Two strictly correlated electrons in a triple dot

In the continuous plane, the density ρ is a sum of normalized Gaussians ∝ exp(−a|r − R|²) with centres R on the z axis: weight 1 with a = 1 at z = 0, weight 0.5 with a = 0.5 at z = 2.5 and weight 0.5 with a = 1 at z = 5. At distance d the two electrons repel with 1/d. V is the least mean repulsion of any plan, a joint distribution of their positions with density ρ.

Bounds on V are rounded outwards (lower ones down, upper ones up). Percentages come from the printed numbers.

Let s be the distance from the z axis. Each electron has ⟨z⟩ = 1.875, a variance of 4.92 in z, and ⟨s²⟩ = 0.625. The mean d² is at most about 4(4.92 + 0.625), which would need a fixed centre of mass. As 1/d is falling and convex in d², V ≥ 0.212, which misses by 14% of V (in percentages, the best upper bound below stands for V). Independent electrons would repel by 0.673 (uncertified).

Putting them on opposite sides of the axis keeps ρ and maximizes d² = (z − z′)² + (s + s′)², which leaves a transport problem in the half-plane of (z, s). On a mesh, a plan that pairs cells gives an upper bound. A bilinear Kantorovich potential with u(r) + u(r′) ≤ 1/d everywhere gives V ≥ ∫ρu. Both allow for the curvature of 1/d, at most 2/d³, inside the cells, and for the density beyond the mesh.
cells | V ≥ | V ≤ | gap/V | time
18×6 | 0.2275 | 0.2486 | 8.6% | 0.2 s
30×10 | 0.2412 | 0.2464 | 2.1% | 0.4 s
48×16 | 0.24425 | 0.24571 | 0.59% | 3 s
72×24 | 0.24491 | 0.24548 | 0.23% | 27 s
108×36 | 0.245138 | 0.245379 | 0.098% | 320 s

Moving the dots, with their shapes fixed (72×24 cells):
centres | V ≥ | V ≤
0, 0.625, 1.25 | 0.4610 | 0.4629
0, 1.25, 2.5 | 0.3687 | 0.3699
0, 3.75, 7.5 | 0.1782 | 0.1786

The rest is uncertified, from the finest mesh. For an electron at a given z, the table has the density per unit length, the mean number to its left, its partner's mean position and distance, u on and off the axis, and half the Hartree potential on the axis, which an independent partner would give. Only the potentials' slopes are comparable.
z | per length | number to the left | partner's z | distance | u, s = 0 | u, s = 0.6 | ½v_H
−1 | 0.21 | 0.08 | 2.1 | 3.3 | 0.134 | 0.125 | 0.69
−0.5 | 0.44 | 0.24 | 2.9 | 3.7 | 0.171 | 0.164 | 0.92
0 | 0.57 | 0.50 | 4.0 | 4.3 | 0.197 | 0.192 | 1.05
0.5 | 0.47 | 0.77 | 4.6 | 4.6 | 0.218 | 0.214 | 0.99
1 | 0.27 | 0.95 | 4.5 | 4.6 | 0.238 | 0.234 | 0.83
1.5 | 0.18 | 1.06 | −0.9 | 3.2 | 0.243 | 0.225 | 0.71
2 | 0.19 | 1.15 | −0.7 | 3.3 | 0.196 | 0.183 | 0.65
2.5 | 0.20 | 1.25 | −0.5 | 3.5 | 0.151 | 0.142 | 0.63
3 | 0.18 | 1.35 | −0.4 | 3.8 | 0.112 | 0.106 | 0.60
3.5 | 0.15 | 1.43 | −0.3 | 4.1 | 0.079 | 0.074 | 0.59
4 | 0.17 | 1.51 | −0.1 | 4.4 | 0.050 | 0.046 | 0.61
4.5 | 0.25 | 1.61 | 0.05 | 4.6 | 0.025 | 0.022 | 0.65
5 | 0.29 | 1.75 | 0.3 | 4.8 | 0.003 | 0.0002 | 0.66
5.5 | 0.22 | 1.88 | 0.7 | 4.9 | −0.018 | −0.020 | 0.57
6 | 0.10 | 1.96 | 1.0 | 5.1 | −0.038 | −0.040 | 0.45

The plan has a correlation coefficient of −0.60 along the axis and −0.87 across it. Its mean d² is 18.05, against the limit of 22.2, and d has mean 4.193 and spread 0.68. With 1.01 electrons below z = 1.25, both lie on one side of it with probability 0.04; the least possible is 0.01, and independence gives 0.50.